Where Temple's bound loses for ¹A₁, ³B₂ and ³A₁ in two electrons on three charges 1/2 (isosceles triangle with apex angle 90°, R = 5 bohr)

Two electrons move in the continuum around fixed point charges: X(1) and X(3) are each a distance R from X(2), at an angle of 90°, where R = 5. In atomic units Ĥ = h₁ + h₂ + 1/r₁₂, with h = −∇²/2 − (1/2)/r_X(1) − (1/2)/r_X(2) − (1/2)/r_X(3). Energies omit the Coulomb energy among the centres, 2·(1/4)/5 + (1/4)/7.071 ≈ 0.135. The point group is C2v, with X(1) at (0, 3.54, −1.18), X(2) at (0, 0, 2.36) and X(3) at (0, −3.54, −1.18). In each of the sectors ¹A₁ (totally symmetric), ³B₂ (transforming like y) and ³A₁, the levels are E₀ ≤ E₁ ≤ …, with each multiplet counted once. How is a trial function's residual spread over kinetic energy, and what does weighting it gain?

Bounds are rounded outwards (lower ones and ρ down, upper ones up), and gaps and percentages come from the printed numbers. Gaps, w and w·m are rounded up, and shares of ‖r‖² down.

Certified lower bounds on the levels of h include −0.3499 (1a₁), −0.2729 (1b₂), −0.2434 (2a₁), −0.1525 (3a₁), −0.1368 (4a₁) and −0.1321 (2b₂). Their sums bound the levels of Ĥ, as the repulsion is positive. Bazley's projection, 1/r₁₂ ≥ (Q r₁₂ Q)⁻¹ with Q spanned by the pairs of 39 orbitals, restores part of it:

sector | some low configurations without repulsion | Bazley's E₀ ≥ | Bazley's E₁ ≥
¹A₁ | (1a₁)² −0.6998, 1a₁ 2a₁ −0.5933, (1b₂)² −0.5458 | −0.4873 | −0.4039
³B₂ | 1a₁ 1b₂ −0.6228, 1b₂ 2a₁ −0.5163, 1a₁ 2b₂ −0.4820 | −0.4657 | −0.4039
³A₁ | 1a₁ 2a₁ −0.5933, 1a₁ 3a₁ −0.5024, 1a₁ 4a₁ −0.4867 | −0.4267 | −0.4039

For a normalized ψ of K symmetrized correlated Gaussians, λ = ⟨Ĥ⟩ is an upper bound and r = (Ĥ − λ)ψ is the residual. If λ < ρ ≤ E₁, then (Ĥ − E₀)(Ĥ − ρ) ≥ 0, which gives Temple's E₀ ≥ λ − ‖r‖²/(ρ − λ). Even with half its kinetic energy, h is certified to stay above −0.48. So with T the electrons' kinetic energy and any s > 0, Ĥ + c ≥ (T + s)/2 for c = 0.96 + s/2. Dividing the product by Ĥ + c discounts the residual's short wavelengths, and gives the weighted bound E₀ ≥ λ − μ(ρ + c)/(ρ − λ) for a certified μ ≥ 2⟨r|(T + s)⁻¹|r⟩. Both norms are rounded up far enough to cover the rounding of λ.

Both norms come from m(t) = ⟨r|exp(−tT)|r⟩, in which kinetic energies above about 1/t are damped: ‖r‖² = m(0), and μ must be at least 2∫exp(−st)m(t)dt over t > 0. That integrand is convex, so trapezoids overestimate it, and any μ ≥ Σ w·m will do. The weight w is exp(−st) times the lengths of the intervals beside t, with 2/s for the unbounded one. Each sector's first table has m for several bases, and that sum for the largest, all rounded up. Its second compares some smaller bases' gaps with their error, estimated by the height δ of their λ above the best one.

¹A₁ has ρ = −0.404, s = 0.2 and c = 1.06:

t | m, K = 16 | m, K = 64 | m, K = 256 | w | w·m
0 | 0.0118 | 0.00299 | 0.000466 | 0.000100 | 4.66×10⁻⁸
0.0001 | not computed | not computed | 2.00×10⁻⁵ | 0.000500 | 1.00×10⁻⁸
0.0005 | not computed | 0.000673 | 6.77×10⁻⁶ | 0.00190 | 1.29×10⁻⁸
0.002 | not computed | 0.000242 | 2.91×10⁻⁶ | 0.00950 | 2.77×10⁻⁸
0.01 | 0.00278 | 7.32×10⁻⁵ | 1.01×10⁻⁶ | 0.0480 | 4.85×10⁻⁸
0.05 | 0.00115 | 2.56×10⁻⁵ | 3.47×10⁻⁷ | 0.189 | 6.56×10⁻⁸
0.2 | 0.000432 | 9.72×10⁻⁶ | 1.27×10⁻⁷ | 0.913 | 1.16×10⁻⁷
1 | 9.92×10⁻⁵ | 1.91×10⁻⁶ | 2.45×10⁻⁸ | 3.93 | 9.63×10⁻⁸
5 | 1.05×10⁻⁵ | 1.44×10⁻⁷ | 2.01×10⁻⁹ | 5.16 | 1.04×10⁻⁸

The sum is at most 4.34×10⁻⁷. With μ = 4.34×10⁻⁷ and λ = −0.48538379 the gap is 4.34×10⁻⁷·0.656/0.08138379 ≤ 0.00000350, against Temple's 0.000466/0.08138379 ≤ 0.00573. So E₀ ∈ [−0.48538729, −0.48538379].

K | λ | δ | ‖r‖² | μ | Temple gap/δ | weighted gap/δ
1 | −0.442 | 0.0434 | 0.0447 | 0.0684 | 27 | 27
2 | −0.463 | 0.0224 | 0.0426 | 0.0393 | 32 | 20
4 | −0.475 | 0.0104 | 0.0365 | 0.0187 | 49 | 17
8 | −0.4829 | 0.00248 | 0.0248 | 0.00530 | 127 | 18
64 | −0.485371 | 1.28×10⁻⁵ | 0.00299 | 3.07×10⁻⁵ | 2871 | 19

³B₂ has ρ = −0.404, s = 0.2 and c = 1.06:

t | m, K = 16 | m, K = 64 | m, K = 256 | w | w·m
0 | 0.0102 | 0.00255 | 0.000395 | 0.000100 | 3.95×10⁻⁸
0.0001 | not computed | not computed | 1.09×10⁻⁵ | 0.000500 | 5.45×10⁻⁹
0.0005 | not computed | 0.000374 | 3.71×10⁻⁶ | 0.00190 | 7.05×10⁻⁹
0.002 | not computed | 0.000143 | 1.75×10⁻⁶ | 0.00950 | 1.67×10⁻⁸
0.01 | 0.00202 | 5.12×10⁻⁵ | 7.71×10⁻⁷ | 0.0480 | 3.71×10⁻⁸
0.05 | 0.000850 | 1.50×10⁻⁵ | 2.96×10⁻⁷ | 0.189 | 5.60×10⁻⁸
0.2 | 0.000318 | 5.43×10⁻⁶ | 1.05×10⁻⁷ | 0.913 | 9.59×10⁻⁸
1 | 6.75×10⁻⁵ | 1.14×10⁻⁶ | 1.83×10⁻⁸ | 3.93 | 7.20×10⁻⁸
5 | 6.97×10⁻⁶ | 9.13×10⁻⁸ | 1.32×10⁻⁹ | 5.16 | 6.82×10⁻⁹

The sum is at most 3.37×10⁻⁷. With μ = 3.37×10⁻⁷ and λ = −0.46452471 the gap is 3.37×10⁻⁷·0.656/0.06052471 ≤ 0.00000366, against Temple's 0.000395/0.06052471 ≤ 0.00653. So E₀ ∈ [−0.46452837, −0.46452471].

K | λ | δ | ‖r‖² | μ | Temple gap/δ | weighted gap/δ
1 | −0.428 | 0.0365 | 0.0442 | 0.0505 | 50 | 38
2 | −0.449 | 0.0155 | 0.0388 | 0.0234 | 56 | 22
4 | −0.4586 | 0.00592 | 0.0294 | 0.0107 | 91 | 22
8 | −0.4625 | 0.00202 | 0.0213 | 0.00409 | 180 | 23

³A₁ has ρ = −0.404, s = 0.2 and c = 1.06:

t | m, K = 16 | m, K = 64 | m, K = 256 | w | w·m
0 | 0.0141 | 0.00378 | 0.000685 | 0.000100 | 6.85×10⁻⁸
0.0001 | not computed | not computed | 5.18×10⁻⁵ | 0.000500 | 2.59×10⁻⁸
0.0005 | not computed | not computed | 1.52×10⁻⁵ | 0.00190 | 2.89×10⁻⁸
0.002 | not computed | 0.000452 | 6.23×10⁻⁶ | 0.00950 | 5.92×10⁻⁸
0.01 | 0.00403 | 0.000149 | 2.45×10⁻⁶ | 0.0480 | 1.18×10⁻⁷
0.05 | 0.00142 | 5.00×10⁻⁵ | 9.51×10⁻⁷ | 0.189 | 1.80×10⁻⁷
0.2 | 0.000590 | 1.80×10⁻⁵ | 3.66×10⁻⁷ | 0.913 | 3.35×10⁻⁷
1 | 0.000160 | 3.94×10⁻⁶ | 7.04×10⁻⁸ | 3.93 | 2.77×10⁻⁷
5 | 1.83×10⁻⁵ | 3.37×10⁻⁷ | 6.26×10⁻⁹ | 5.16 | 3.24×10⁻⁸

The sum is at most 1.13×10⁻⁶. With μ = 1.13×10⁻⁶ and λ = −0.4251648 the gap is 1.13×10⁻⁶·0.656/0.0211648 ≤ 0.0000351, against Temple's 0.000685/0.0211648 ≤ 0.0324. So E₀ ∈ [−0.4251999, −0.4251648].

K | λ | δ | ‖r‖² | μ | Temple gap/δ | weighted gap/δ
8 | −0.4213 | 0.00386 | 0.0235 | 0.00646 | 352 | 63
16 | −0.4241 | 0.00106 | 0.0141 | 0.00187 | 662 | 58

At most 2.72 m(t) of ‖r‖² can lie at kinetic energies T < 1/t, so the rest lies higher. That share is shown for the largest basis, using a lower bound on its ‖r‖². The table also gives the factors by which the error and the two norms fall as K grows, and the enclosure's width relative to the ionization energy (the ion's ground energy, from a separate trial function, less this level's upper bound: −0.350 + 0.485 = 0.135 for ¹A₁, −0.350 + 0.464 = 0.114 for ³B₂, −0.350 + 0.425 = 0.075 for ³A₁).

sector | share of ‖r‖² | K | δ falls by | μ by | ‖r‖² by | width | seconds for the largest basis
¹A₁ | 1 − 2.72·2.00×10⁻⁵/0.000464 ≥ 88% at T > 10000 | 4 → 64 | 813 | 609 | 12 | 0.0026% | 35
³B₂ | 1 − 2.72·1.09×10⁻⁵/0.000394 ≥ 92% at T > 10000 | 2 → 8 | 7.7 | 5.7 | 1.8 | 0.0032% | 35
³A₁ | 1 − 2.72·5.18×10⁻⁵/0.000683 ≥ 79% at T > 10000 | 8 → 16 | 3.6 | 3.5 | 1.7 | 0.047% | 32